Ranking seven arrangements of He₄H₂⁸⁺ at R = 1.25 bohr

Two electrons (three for doublets and quartets) move in the continuum around fixed charges Z = 2, 2, 2, 2, 1 and 1. In atomic units Ĥ is the sum of h = −∇²/2 − ΣZ/r for each electron and the Coulomb energies among the electrons and among the centres. With R = 1.25, the shapes are:
(a) He(1), He(2), He(3), H(1), H(2) and He(4) lie on a line in that order, with spacing R (C∞v)
(b) He(1), He(2), He(3), H(1), He(4) and H(2) lie on a line in that order, with spacing R (C∞v)
(c) He(1), He(2), He(3), He(4), H(1) and H(2) lie on a line in that order, with spacing R (C∞v)
(d) He(1) and He(2) are the poles of a regular octahedron with every edge R, and He(3), H(1), He(4) and H(2) go round its equator (D4h, with He(1) at (0, −0.88, 0))
(e) He(1), He(2), H(1), He(3), He(4) and H(2) go round a regular hexagon of side R (D2h, in the xy plane, with He(1) at (−0.63, −1.08, 0) and H(1) at (1.25, 0, 0))
(f) H(1) and H(2) are the poles of a trigonal bipyramid and He(2), He(3) and He(4) its equator, all at a distance R from He(1) at its centre (D3h)
(g) He(1), H(1) and He(2) are one row of a square grid of spacing R, and He(3), H(2) and He(4) lie beside them in that order (D2h, in the xy plane, with He(1) at (−0.63, −1.25, 0) and H(1) at (−0.63, 0, 0))
How are their lowest singlets, triplets, doublets and quartets ordered?

Bounds are rounded outwards (lower ones down, upper ones up). Widths come from the printed bounds.

Each shape's own Coulomb energy, and certified bounds on its lowest one-electron levels, are:

shape | centres' energy | lower bounds on the levels of h
(a) | 1/1.25 + 2·2/1.25 + 2·4/1.25 + 3·2/2.5 + 4/2.5 + 2·2/3.75 + 4/3.75 + 2/5 + 4/5 + 4/6.25 ≈ 18.373 | 1σ −6.522, 2σ −5.668, 3σ −4.771
(b) | 3·2/1.25 + 2·4/1.25 + 1/2.5 + 2/2.5 + 2·4/2.5 + 2·2/3.75 + 4/3.75 + 2/5 + 4/5 + 2/6.25 ≈ 19.253 | 1σ −6.717, 2σ −5.878, 3σ −5.472
(c) | 1/1.25 + 2/1.25 + 3·4/1.25 + 2·2/2.5 + 2·4/2.5 + 2·2/3.75 + 4/3.75 + 2·2/5 + 2/6.25 ≈ 20.053 | 1σ −6.955, 2σ −6.272, 3σ −5.519
(d) | 8·2/1.25 + 4·4/1.25 + 1/1.7678 + 2·4/1.7678 ≈ 30.691 | 1a₁g −9.213, 1eu −7.511, 1a₂u −6.435
(e) | 4·2/1.25 + 2·4/1.25 + 4·2/2.165 + 2·4/2.165 + 1/2.5 + 2·4/2.5 ≈ 23.790 | 1ag −7.292, 1b₂u −6.834, 1b₃u −6.158
(f) | 2·2/1.25 + 3·4/1.25 + 6·2/1.7678 + 3·4/2.1651 + 1/2.5 ≈ 25.531 | 1a₁′ −8.402, 1e′ −6.542, 1a₂″ −5.729
(g) | 1/1.25 + 4·2/1.25 + 2·4/1.25 + 4·2/1.7678 + 2·4/2.5 + 2·4/2.7951 ≈ 24.188 | 1ag −7.344, 1b₂u −6.882, 1b₃u −5.958

The electrons' repulsion is positive, so filling those levels gives a lower bound, called bare. Bazley's bound restores part of the repulsion, by the Cauchy–Schwarz inequality 1/r₁₂ ≥ (Q r₁₂ Q)⁻¹ on a set Q of orbital pairs. Correlated Gaussians give the upper bound. If that lies below Bazley's bound ρ on the next level of the same symmetry (or a later one, if several are treated together), their residual, weighted by the inverse kinetic energy, gives a third lower bound (Temple and Lehmann). The lowest singlet has no node and so is totally symmetric, while for other spins the lower bounds are taken over every symmetry and Gaussians are tried in the likeliest. The leading configurations' weights are uncertified. Energies below include the centres' own, unrounded. Each enclosure's width is divided by the difference between the table's highest and lowest upper bounds, and braces group overlapping enclosures.

singlet | lowest found | bare | Bazley | best enclosure | width
(a) | ¹Σ⁺ (1σ)² 94% | 5.329 | 6.273 | [6.324947, 6.325732] | 0.011%
(b) | ¹Σ⁺ (1σ)² 90% | 5.819 | 6.775 | [7.00324, 7.00685] | 0.052%
(c) | ¹Σ⁺ (1σ)² 90% | 6.143 | 7.025 | [7.12914, 7.13126] | 0.030%
(d) | ¹A₁g (1a₁g)² 98% | 12.265 | 13.284 | [13.330212, 13.330466] | 0.0036%
(e) | ¹Ag (1ag)² 91% | 9.206 | 9.912 | [9.935466, 9.936286] | 0.012%
(f) | ¹A₁′ (1a₁′)² 97% | 8.726 | 9.841 | [9.92531, 9.92635] | 0.015%
(g) | ¹Ag (1ag)² 90% | 9.499 | 10.213 | [10.236298, 10.237198] | 0.013%

So (a) < (b) < (c) < (f) < (e) < (g) < (d), with (a) the lowest of these by at least 0.677508. Of 21 comparisons with the upper bounds, the bare bounds settle 15, Bazley's 20 and the best 21. Without the centres' energy the order is (d) < (f) < (g) < (e) < (c) < (b) < (a).

triplet | lowest found | bare | Bazley | best enclosure | width
(a) | ³Σ⁺ 1σ 2σ 98% | 6.183 | 6.774 | [6.78970, 6.79108] | 0.017%
(b) | ³Σ⁺ 1σ 2σ 90% | 6.658 | 7.199 | [7.3977, 7.4016] | 0.049%
(c) | ³Σ⁺ 1σ 2σ 98% | 6.826 | 7.365 | [7.43958, 7.44103] | 0.018%
(d) | ³Eu 1a₁g 1eu over 99% | 13.967 | 14.697 | [14.715661, 14.715794] | 0.0017%
(e) | ³B₂u 1ag 1b₂u over 99% | 9.664 | 10.165 | [10.1735765, 10.1735988] | 0.00028%
(f) | ³E′ 1a₁′ 1e′ 99% | 10.586 | 11.277 | [11.30071, 11.30293] | 0.028%
(g) | ³B₂u 1ag 1b₂u 99% | 9.961 | 10.449 | [10.457409, 10.457640] | 0.0029%

So (a) < (b) < (c) < (e) < (g) < (f) < (d), with (a) the lowest of these by at least 0.60662. Of 21 comparisons with the upper bounds, the bare bounds settle 18, Bazley's 20 and the best 21. Without the centres' energy the order is (d) < (f) < (g) < (e) < (c) < (b) < (a).

doublet | lowest found | bare | Bazley | best enclosure | width
(a) | ²Σ⁺ | −0.339 | 1.951 | [1.951, 2.061] | 2.0%
(c) | ²Σ⁺ | −0.129 | 2.014 | [2.014, 2.204] | 3.5%
(d) | ²Eu | 4.754 | 7.394 | [7.4799, 7.5098] | 0.55%
(g) | ²B₂u | 2.617 | 4.586 | [4.586, 4.672] | 1.6%

No doublet was sought for (b), (e) or (f). For the others {(a), (c)} < (g) < (d). Of 6 comparisons with the upper bounds, the bare bounds settle 5, Bazley's 5 and the best 5. Without the centres' energy the order is (d) < (g) < (c) < (a).

quartet | lowest found | bare | Bazley | best enclosure | width
(a) | ⁴Σ⁺ | 1.412 | 2.606 | [2.606, 2.635] | 0.48%
(c) | ⁴Σ⁺ | 1.307 | 2.899 | [2.899, 3.040] | 2.3%
(d) | ⁴A₂g | 6.456 | 8.662 | [8.71483, 8.71894] | 0.068%
(g) | ⁴B₁g | 4.003 | 5.644 | [5.644, 5.6847] | 0.67%

No quartet was sought for (b), (e) or (f). For the others (a) < (c) < (g) < (d), with (a) the lowest of these by at least 0.264. Of 6 comparisons with the upper bounds, the bare bounds settle 5, Bazley's 6 and the best 6. Without the centres' energy the order is (d) < (g) < (c) < (a).